NH₃ torsion in the hydrazinium ion: the A–E splitting

The NH₃ group of the hydrazinium ion (SMILES N[NH3+]) turns about its N–N bond. In cm⁻¹, on 2π-periodic functions,

H = −15.4 d²/dφ² + V, V = 705(1 − cos 3φ)/2 − 3(1 − cos 6φ)/2.

V was fitted to CCSD(T)/def2-TZVPP energies along a relaxed scan, and F = 15.4 comes from the reduced moment of inertia; the rounded numbers define H.

H mixes the waves exp(imφ) only within a class of m modulo 3. Let E_A and E_E be the lowest levels for m ≡ 0 and m ≡ 1, and bound δ = E_E − E_A. All claims are about this model, not about experiment.

Bounds, including derived ones, are rounded outwards (lower ones down, upper ones up). Widths, ratios and the difference of two Ritz values come from the printed numbers.

With c = cos 3φ, V = 349.5 − 352.5c + 3c² ≥ 0. The positive function exp(bc) has local energy Hψ/ψ = V + 138.6(bc − b²(1 − c²)). At b = 1 that is 210.9 − 213.9c + 141.6c², least at c = 0.755, so by Barta's inequality both levels are at least 130.1.

In plane waves the diagonal is 15.4m² + 351, and m is coupled to m ± 3 by −176.25 and to m ± 6 by 0.75. For E_E keep the 3 waves m = −2, 1, 4, whose diagonal entries are 412.6, 366.4, 597.4. The lowest eigenvector of this block is about (0.554, 0.771, 0.315), and gives E_E ≤ 167.8.

Since V ≥ 0 and E_E ≤ 167.8, on the omitted waves H − E_E is at least the diagonal matrix 15.4m² − 167.8, which is 217.2 at m = −5, 586.8 at m = 7, 817.8 at m = −8 and 1372.2 at m = 10, and larger beyond. Eliminating them (a Schur complement) therefore takes at most Σₘ H_am H_mb/(15.4m² − 167.8) from the block, as a matrix in a and b. The corners lose 176.25²/217.2 + 0.75²/817.8 = 143.02 at m = −2 and 176.25²/586.8 + 0.75²/1372.2 = 52.938 at m = 4; the off-diagonal entries beside them lose −0.609 and −0.225, and the diagonal loses 0.00355 at m = 1. With 106.7 subtracted from its diagonal, the lowered block has the positive pivots 162.9, 70.29, 1.0. So E_E ≥ 106.7.

Keeping more waves of least |m| in each class gives:

waves | E_A | E_E | δ | width/final δ | time
1 | ≤ 351.0 | ≤ 366.5 | no bound | – | 2 ms
3 | [130.5, 161.9] | [106.7, 167.8] | [−56, 38] | 380 | 7 ms
5 | [145.79, 146.39] | [145.8, 147.1] | [−0.6, 1.4] | 8.2 | 20 ms
7 | [145.9365, 145.9410] | [146.180, 146.194] | [0.239, 0.258] | 0.077 | 30 ms
9 | [145.937189, 145.937203] | [146.182455, 146.182507] | [0.245252, 0.245318] | 0.00027 | 50 ms
11 | [145.9371904, 145.9371905] | [146.1824611, 146.1824613] | [0.2452706, 0.2452709] | 1.2×10⁻⁶ | 60 ms

With 1 wave the omitted floor, 138.6 at |m| = 3, is not above the rounded upper bound 351, so E_A has no Schur bound. Barta's bound misses E_A by 16, or 65 times δ, and the Schur bound overtakes it with 3 waves. The two levels' brackets separate with 7 waves. The difference of two Ritz values is no bound: with 5 waves it is 0.71. For the hydrazinium ion the splitting is 7.3530 to 7.3531 GHz, 0.0159 of the free rotor's value 15.4 cm⁻¹.

Changing one thing at a time:

change | waves | E_A | δ | lower end/0.2452706
ND₃ (F = 12.3) | 11 | [131.42, 131.43] | [0.08061, 0.08062] | 0.329
NT₃ (F = 11.3) | 11 | [126.28, 126.29] | [0.05126, 0.05127] | 0.209
cos 6φ term dropped | 11 | [146.88, 146.89] | [0.242864, 0.242865] | 0.990
coefficient 705 lowered to 600 | 9 | [133.59, 133.60] | [0.4319, 0.4320] | 1.76
coefficient 705 raised to 810 | 11 | [157.33, 157.34] | [0.1435, 0.1436] | 0.585

Without the term in cos 6φ H is Mathieu's operator with q = 705/138.6 ≈ 5.08658. The deep-well formula 831.6·√(2/π)·q^(3/4)·exp(−4√q) gives 0.2715, which is 1.12 times the certified 0.242864.

Gaps and ratios use the printed bounds unless stated. Intermediate decimals and uncertified values are each rounded from full precision. The final splitting is the row with 11 waves.